The minimal polynomial of four Pauli strings on two qubits

Each site has a spin ½ with Pauli matrices X, Y, Z, and a string is a product of these. Without writing a matrix, find the lowest eigenvalue E₀ of
  (a) H = −X₁X₂ + Z₁X₂ + Y₁X₂ − X₁Z₂
  (b) H = X₁X₂ + Z₁X₂ − Y₁X₂ − 2X₁Z₂
  (c) H = 2X₁X₂ + Z₁X₂ + Y₁X₂ + 4X₁Z₂
  (d) H = 3X₁X₂ + 2Z₁X₂ + Y₁X₂ + 2X₁Z₂

Bounds are rounded outwards (lower ones down, upper ones up). Percentages come from the rounded numbers as printed, and are rounded up.

(a) In H², only commuting pairs leave cross terms:
  2(Z₁X₂)(−X₁Z₂) = −2Y₁Y₂
  2(Y₁X₂)(−X₁Z₂) = 2Z₁Y₂
Multiplying on,
  H² = 4 − 2Y₁Y₂ + 2Z₁Y₂
  H³ = −4X₁X₂ + 6Z₁X₂ + 6Y₁X₂ − 8X₁Z₂ − 2Z₁Z₂ − 2Y₁Z₂
  H⁴ = 24 − 16Y₁Y₂ + 16Z₁Y₂

Try H⁴ = a + bH + cH² + dH³. Four of the coefficients require
  Y₁Y₂: −2c = −16
  Z₁Z₂: −2d = 0
  constant: a + 4c = 24
  X₁X₂: −b − 4d = 0
The only solution is a = −8, b = 0, c = 8, d = 0, and it fits every string. No lower degree works, so the eigenvalues are exactly the roots of x⁴ − 8x² + 8. The largest x² is 4 + 2√2 ≈ 6.8284, so E₀ = −√(4 + 2√2).

For comparison, take the state (unnormalized, with Z = 1 on ↑):
  6|↑↑⟩ + (−3 + 3i)|↑↓⟩ + (4 + i)|↓↑⟩ + (5 − 3i)|↓↓⟩ on sites 1 and 2, with ⟨X₁X₂⟩ = 2/5, ⟨X₁Z₂⟩ = 32/35, ⟨Y₁X₂⟩ = −22/35, ⟨Z₁X₂⟩ = −2/3
This gives ⟨H⟩ = −2/5 − 2/3 − 22/35 − 32/35 = −274/105 ≤ −2.6095. So −2.6132 ≤ E₀ ≤ −2.6131, and that state misses at most 0.15% of E₀.

(b) The cross terms are
  2(Z₁X₂)(−2X₁Z₂) = −4Y₁Y₂
  2(−Y₁X₂)(−2X₁Z₂) = −4Z₁Y₂
Multiplying on,
  H² = 7 − 4Y₁Y₂ − 4Z₁Y₂
  H³ = 7X₁X₂ + 15Z₁X₂ − 15Y₁X₂ − 22X₁Z₂ + 4Z₁Z₂ − 4Y₁Z₂
  H⁴ = 81 − 56Y₁Y₂ − 56Z₁Y₂

Try H⁴ = a + bH + cH² + dH³. Four of the coefficients require
  Y₁Y₂: −4c = −56
  Z₁Z₂: 4d = 0
  constant: a + 7c = 81
  X₁X₂: b + 7d = 0
The only solution is a = −17, b = 0, c = 14, d = 0, which fits every string and gives x⁴ − 14x² + 17. The largest x² is 7 + 4√2 ≈ 12.6569, so E₀ = −√(7 + 4√2).

For comparison, take the state:
  (4 − i)|↑↑⟩ + (−4 − 3i)|↑↓⟩ + 5|↓↑⟩ + (3 + 3i)|↓↓⟩ on sites 1 and 2, with ⟨X₁X₂⟩ = −22/85, ⟨X₁Z₂⟩ = 82/85, ⟨Y₁X₂⟩ = 12/17, ⟨Z₁X₂⟩ = −56/85
This gives ⟨H⟩ = −22/85 − 56/85 − 12/17 − 2·(82/85) = −302/85 ≤ −3.5529. So −3.5577 ≤ E₀ ≤ −3.5576, and that state misses at most 0.14% of E₀.

(c) The cross terms are
  2(Z₁X₂)(4X₁Z₂) = 8Y₁Y₂
  2(Y₁X₂)(4X₁Z₂) = −8Z₁Y₂
Multiplying on,
  H² = 22 + 8Y₁Y₂ − 8Z₁Y₂
  H³ = 44X₁X₂ + 54Z₁X₂ + 54Y₁X₂ + 104X₁Z₂ − 16Z₁Z₂ − 16Y₁Z₂
  H⁴ = 612 + 352Y₁Y₂ − 352Z₁Y₂

Try H⁴ = a + bH + cH² + dH³. Four of the coefficients require
  Y₁Y₂: 8c = 352
  Z₁Z₂: −16d = 0
  constant: a + 22c = 612
  X₁X₂: 2b + 44d = 0
The only solution is a = −356, b = 0, c = 44, d = 0, which fits every string and gives x⁴ − 44x² + 356. The largest x² is 22 + 8√2 ≈ 33.3137, so E₀ = −√(22 + 8√2).

For comparison, take the state:
  7|↑↑⟩ + (−4 − 4i)|↑↓⟩ + (−5 + i)|↓↑⟩ + (−6 − 4i)|↓↓⟩ on sites 1 and 2, with ⟨X₁X₂⟩ = −52/159, ⟨X₁Z₂⟩ = −50/53, ⟨Y₁X₂⟩ = −104/159, ⟨Z₁X₂⟩ = −36/53
This gives ⟨H⟩ = 2·(−52/159) − 36/53 − 104/159 + 4·(−50/53) = −916/159 ≤ −5.7610. So −5.7719 ≤ E₀ ≤ −5.7718, and that state misses at most 0.19% of E₀.

(d) The cross terms are
  2(2Z₁X₂)(2X₁Z₂) = 8Y₁Y₂
  2(Y₁X₂)(2X₁Z₂) = −4Z₁Y₂
Multiplying on,
  H² = 18 + 8Y₁Y₂ − 4Z₁Y₂
  H³ = 54X₁X₂ + 52Z₁X₂ + 26Y₁X₂ + 56X₁Z₂ − 24Z₁Z₂ − 12Y₁Z₂
  H⁴ = 404 + 288Y₁Y₂ − 144Z₁Y₂

Try H⁴ = a + bH + cH² + dH³. Four of the coefficients require
  Y₁Y₂: 8c = 288
  Z₁Z₂: −24d = 0
  constant: a + 18c = 404
  X₁X₂: 3b + 54d = 0
The only solution is a = −244, b = 0, c = 36, d = 0, which fits every string and gives x⁴ − 36x² + 244. The largest x² is 18 + 4√5 ≈ 26.9443, so E₀ = −√(18 + 4√5).

For comparison, take the state:
  7|↑↑⟩ + (−3 − 2i)|↑↓⟩ + (−4 + i)|↓↑⟩ + (−7 − 2i)|↓↓⟩ on sites 1 and 2, with ⟨X₁X₂⟩ = −13/22, ⟨X₁Z₂⟩ = −53/66, ⟨Y₁X₂⟩ = −25/66, ⟨Z₁X₂⟩ = −47/66
This gives ⟨H⟩ = 3·(−13/22) + 2·(−47/66) − 25/66 + 2·(−53/66) = −57/11 ≤ −5.1818. So −5.1908 ≤ E₀ ≤ −5.1907, and that state misses at most 0.18% of E₀.